Alignment of dichloroacetylene in 40 GW/cm²

Treat dichloroacetylene (SMILES ClC#CCl) as a rigid linear rotor with B = 1.41 GHz. A nonresonant laser of 40 GW/cm², polarized linearly, acts on its polarizability anisotropy of 8 Å³ (B3LYP/def2-TZVPPD). The coupling is 0.3163 GHz per Å³·GW/cm². In units of B, rounded, with constants dropped and nuclear spin ignored,

H = J² − 71.8 cos²θ,

where θ is the angle between axis and field. The angular momentum J has projection M = 1 on the field. Bound the lowest energy E in this sector, and its ⟨cos²θ⟩. All claims are about this model, not about experiment.

Bounds, including derived ones and the tabulated min U and max U, are rounded outwards (lower ones down, upper ones up). Slacks come from the printed numbers.

Put c = cos θ and write the state's θ dependence as (1 − c²)^(1/2)f(c). Then H takes f to −(1 − c²)f″ + 4cf′ + (2 − 71.8c²)f. Dropping the derivatives gives E ≥ −69.80, from c = −1. The field-free state f = 1 has ⟨c⟩ = 0 and ⟨c²⟩ = 0.2, so E ≤ −12.36.

For f = exp(∫W dc) the local energy is

U = 2 − 71.8c² + 4cW − (1 − c²)(W′ + W²),

and Barta's inequalities put E between its least and greatest values on [−1, 1]. The least is concave in W, so finding a good polynomial W is a convex problem.

W = 8c gives U = −6 − 95.8c² + 64c⁴, with minima −41.85 at c = ±0.87.

W = 11.29c − 3.97c³ gives U = −9.29 − 130.9041c² + 189.3167c⁴ − 105.4035c⁶ + 15.7609c⁸, with minima −40.537 at c = ±0.82 and −40.520 at c = ±1.

W = 14.751c − 11.86c³ + 4.587c⁵ gives U ≈ −12.751 − 180.057c² + 461.5307c⁴ − 584.596c⁶ + 384.7889c⁸ − 129.8442c¹⁰ + 21.0406c¹², with minima −40.174 at c = ±0.74 and −40.175 at c = ±0.93.

In the table, Ritz's upper bound uses a polynomial f of one degree more than W. Degree 25 gives E ≤ −40.05368274, which is 27.7 below the field-free state's energy. Slack is the distance from min U up to that bound, relative to 27.7. The moments are those of the dual optimum, an uncertified distribution on the lowest points of U.

degree of W | min U | slack | max U | Ritz | ⟨c²⟩ | time
1 | −41.9 | 6.7% | −6 | −32.9 | 0.765 | 40 ms
3 | −40.54 | 1.8% | −9 | −39.06 | 0.760 | 60 ms
5 | −40.18 | 0.46% | −12 | −39.992 | 0.761 | 90 ms
7 | −40.107 | 0.19% | −15 | −40.0520 | 0.761 | 100 ms
9 | −40.076 | 0.081% | −17 | −40.053661 | 0.762 | 200 ms
11 | −40.066 | 0.044% | −20 | −40.05368259 | 0.762 | 300 ms

The state of degree 25 has ⟨c²⟩ = 0.763. Altogether −40.066 ≤ E ≤ −40.05368274, or about −56.48 GHz for dichloroacetylene. Barta's lower bound is closer than Ritz's upper one at degree 1 and 3.

E is concave in the coupling x = 71.8 of cos²θ, with slope −⟨cos²θ⟩. Lower bounds on either side (each from its own W), with the Ritz bound at x (rounded up), therefore enclose the slope. W of degree 1 gives E ≥ −19.9 at x = 41.8 and E ≥ −65.4 at 101.8, so (−19.9 + 40)/30 ≤ ⟨cos²θ⟩ ≤ (−40 + 65.4)/30, or 0.67 ≤ ⟨cos²θ⟩ ≤ 0.85. W of degree 3 gives E ≥ −18.8 at x = 41.8 and E ≥ −64 at 101.8, so (−18.8 + 40)/30 ≤ ⟨cos²θ⟩ ≤ (−40 + 64)/30, or 0.706 ≤ ⟨cos²θ⟩ ≤ 0.800. W of degree 11 gives E ≥ −37.788 at x = 68.8 and E ≥ −42.36 at 74.8, so (−37.788 + 40.053)/3 ≤ ⟨cos²θ⟩ ≤ (−40.053 + 42.36)/3, or 0.755 ≤ ⟨cos²θ⟩ ≤ 0.769.

Gaps and ratios use the printed bounds unless stated. Intermediate decimals and uncertified values are each rounded from full precision. The final lower bound is the table's at degree 11.